Temple's bound with a proved gap for the cyclononatetraenyl anion in the Hubbard model

The neutral parent is C₉H₉, with the SMILES [CH]1C=CC=CC=CC=C1. Its nine carbons, numbered in that order, have one π orbital each, and the nine bonds are 1–2–…–9 and 1–9. The Hamiltonian is H = −t Σ hᵢⱼ + U Σ nᵢ↑nᵢ↓, where hᵢⱼ = Σσ (c†ᵢσ cⱼσ + h.c.) hops along a bond. Here t = 1 and U = 0.75, so energies are in units of t.

With 10 π electrons and total spin 0, this finite lattice model has 5,292 multiplets, with energies E₀ ≤ E₁ ≤ …. We bound E₀ from both sides, using only products of the Hamiltonian with vectors.

Bounds are rounded outwards: lower ones (including Temple's ρ) down, and upper ones (the mean energies) up. Differences and percentages come from the printed numbers.

Temple's inequality says that a state with mean energy m and variance σ² gives E₀ ≥ m − σ²/(ρ − m), provided that m < ρ ≤ E₁. It follows from ⟨(H − E₀)(H − ρ)⟩ ≥ 0. A Ritz value for E₁ is an upper bound, so it can't serve as ρ. But the repulsion is positive, so no level Eⱼ falls as U grows, and at U = 0 all are known. The Hückel levels are −2, −1.5321 (twice), −0.3473 (twice), 1 (twice) and 1.8794 (twice). Listing their occupations from the lowest up, the free singlets begin:

level | occupations | energy
E₀ | 22222 | −11.5176
E₁–E₄ | 222211, 222121, 2222101, … | −10.1703
E₅–E₈ | 22221001, 22212001, 222120001, … | −9.2909
E₉–E₁₂ | 212221, 221221, 2122201, … | −8.9855

The free E₁ gives ρ = −10.171, but at U = 0.75 the best trial state has m = −9.5150524, which is above it. So start from E₉ ≥ −8.986 and raise U in steps, with the start and the steps planned from the numerical low spectrum up to the final U. Eⱼ ≥ x means that at most j levels lie below x, so finding i of them in a window under x leaves at most j − i below the window, there and at all larger U. Residuals verify each value to 10⁻⁴ (0.04 s in all, without the planning).

U | known | eigenvalues found below that | conclusion
0.1 | E₉ ≥ −8.986 | −9.0043, −9.0043, −9.0046, −9.0046 | E₅ ≥ −9.005
0.4 | E₅ ≥ −9.005 | −9.0402, −9.0402, −9.0483, −9.0483 | E₁ ≥ −9.049

So ρ = −9.049 is valid at U = 0.75, whereas such a chain from E₅ is estimated to end near −9.32. The trial states are Lanczos vectors grown from the free ground singlet, which has Σ⟨nᵢ↑nᵢ↓⟩ = 9×0.3086 = 2.7774, and so m ≈ −11.5176 + 0.75×2.7774. The tridiagonal matrix begins with −9.43, −3.98, −2.67, −0.30, −0.14 on its diagonal and 0.65, 1.46, 3.18, 3.36 beside it. Lehmann's bound is Temple's for the vector of the same Krylov space that makes it highest. Widths are shares of the 0.0811 that m gains in all.

Lanczos steps | m ≥ E₀ | σ² | ρ − m | Temple | width | Lehmann | width
0 | −9.434 | 0.417 | 0.385 | −10.52 | 1339% | −10.52 | 1339%
1 | −9.5095 | 0.0286 | 0.4605 | −9.572 | 77% | −9.568 | 72%
2 | −9.5139 | 0.00692 | 0.4649 | −9.529 | 19% | −9.526 | 15%
3 | −9.5148 | 0.00133 | 0.4658 | −9.5177 | 3.6% | −9.5171 | 2.8%
4 | −9.51500 | 0.000445 | 0.46600 | −9.51596 | 1.2% | −9.51566 | 0.81%
6 | −9.5150524 | 0.000019 | 0.4660524 | −9.515094 | 0.051% | −9.515084 | 0.039%

Taking E₀ ≈ −9.5150524, after one step the upper bound is off by 0.0056 and Temple's by 0.057. The inequality allows the admixed states to sit at ρ, 0.466 above E₀, while their typical excitation energy σ²/(m − E₀) is 0.0286/0.0056 ≈ 5.1. The numerical E₁ ≈ −8.122 in place of ρ would narrow Temple's last bracket by a factor of 2.99. Temple's last bound is −9.515094, and Lehmann's best gives −9.515084 ≤ E₀ ≤ −9.5150524. This singlet is nondegenerate, with the next at least 0.4660524 higher.